A donor with 9 nuclei, in a field

An electron spin 1/2 has H = 100 Sᶻ + Σ A S·I (model values, MHz) with 1 × ²⁰⁹Bi (I = 9/2, A = 40), 2 × ²⁹Si (I = 1/2, A = 15) and 6 × ²⁹Si (I = 1/2, A = 3). Bound the lowest energy E at M = Sᶻ + Σ Iᶻ = −5, 0 and 3.

Bounds are rounded outwards (lower ones down, upper ones up), and the pieces' minima and the coefficients in Hψ/ψ are rounded down. Gains and percentages come from the printed bounds.

A star of bonds has no sign problem, so by Perron–Frobenius each group's total spin K is maximal in the lowest state, K = (9/2, 1, 3). Give each a piece A S·K + βSᶻ − μm, with m = Sᶻ + Kᶻ. These sum to H − μM if Σβ = 100 + 2μ, and then E ≥ μM + the sum of their minima. Their lower Breit–Rabi levels are −A/4 − μm − ½√(A²(K+½)² + 2Aβm + β²), or AK/2 ± β/2 − μm in the stretched states m = ±(K+½). With μ = 0, β = (62, 32, 6) gives E ≥ −136.179 − 26.168 − 8.436 = −170.783 at every M.

Barta's bound is E ≥ min Hψ/ψ for any ψ > 0, with the off-diagonal elements made negative. View a group as 2K qubits with n up, and take ψ = Π zⁿ. To the diagonal energy, flip-flops add −Σ|A|z(2K − n)/2 with the electron up, and −Σ|A|n/(2z) with it down.

M = −5. The basis state Sᶻ = 1/2, Kᶻ = (−9/2, −1, 0) gives E ≤ (100 − 40×9/2 − 15×1)/2 = −47.5. With μ = −8 the minima are:
  A = 40, β = 74, at m = −2: −10 − 16 − ½√(200² − 11840 + 74²) ≥ −117.701
  A = 15, β = 7, at m = −1/2: −3.75 − 4 − ½√(22.5² − 105 + 7²) ≥ −18.360
  A = 3, β = 3, at m = −5/2: −0.75 − 20 − ½√(10.5² − 45 + 3²) ≥ −25.059
So E ≥ −117.701 − 18.360 − 25.059 + 40 = −121.12. With z = (0.61, 0.17, 0.029), Hψ/ψ is at least:
  electron up, Σn = 3: −164.611 + 32.2n₁ + 8.775n₂ + 1.543n₃, least at (0, 0, 3): −159.982
  electron down, Σn = 4: 52 − 52.787n₁ − 51.618n₂ − 53.225n₃, least at (0, 0, 4): −160.9
So E ≥ −160.9 by Barta. Diagonalizing 21 states certifies [−112.716, −112.715], with ⟨Kᶻ⟩ ≈ (−1.21, −0.76, −2.96).

M = 0. The basis state Sᶻ = −1/2, Kᶻ = (9/2, −1, −3) gives E ≤ −(100 + 40×9/2 − 15×1 − 3×3)/2 = −128. With μ = −5.2 the minima are:
  A = 40, β = 61, at m = 2: −10 + 10.4 − ½√(200² + 9760 + 61²) ≥ −115.230
  A = 15, β = 21, at m = −1/2: −3.75 − 2.6 − ½√(22.5² − 315 + 21²) ≥ −18.923
  A = 3, β = 7.6, at m = −7/2 (stretched): 4.5 − 3.8 − 18.2 ≥ −17.500
So E ≥ −115.230 − 18.923 − 17.500 = −151.653. With z = (1.3, 1, 1), Hψ/ψ is at least:
  electron up, Σn = 8: −310 + 46n₁ + 15n₂ + 3n₃, least at (0, 2, 6): −262
  electron down, Σn = 9: 52 − 35.385n₁ − 15n₂ − 3n₃, least at (9, 0, 0): −266.465
So E ≥ −266.465 by Barta. Diagonalizing 42 states certifies [−146.353, −146.352], with ⟨Kᶻ⟩ ≈ (3.35, −0.02, −2.95).

M = 3. The basis state Sᶻ = −1/2, Kᶻ = (9/2, 1, −2) gives E ≤ −(100 + 40×9/2 + 15×1 − 3×2)/2 = −144.5. With μ = −2 the minima are:
  A = 40, β = 47, at m = 4: −10 + 8 − ½√(200² + 15040 + 47²) ≥ −121.634
  A = 15, β = 29, at m = 1/2: −3.75 + 1 − ½√(22.5² + 435 + 29²) ≥ −23.859
  A = 3, β = 20, at m = −5/2: −0.75 − 5 − ½√(10.5² − 300 + 20²) ≥ −13.000
So E ≥ −121.634 − 23.859 − 13.000 − 6 = −164.493. With z = (2.2, 7.5, 41), Hψ/ψ is at least:
  electron up, Σn = 11: −929.5 + 64n₁ + 63.75n₂ + 63n₃, least at (3, 2, 6): −232
  electron down, Σn = 12: 52 − 29.091n₁ − 8.5n₂ − 1.537n₃, least at (9, 2, 1): −228.356
So E ≥ −232 by Barta. Diagonalizing 33 states certifies [−157.8747, −157.8746], with ⟨Kᶻ⟩ ≈ (4.42, 0.99, −1.96).

Each bound's distance from the upper end of E's enclosure, relative to that end's gain below the basis state. The last two bounds optimize a log ψ that is quadratic in the n's:
M | gain | pieces | Barta | quadratic, lower | quadratic, upper
−5 | 65.215 | 13% | 74% | −112.757 (0.064%) | −112.715 (<0.01%)
0 | 18.352 | 29% | 654% | −149.27 (16%) | −146.290 (0.34%)
3 | 13.3746 | 49% | 554% | −162.79 (37%) | −157.8668 (0.058%)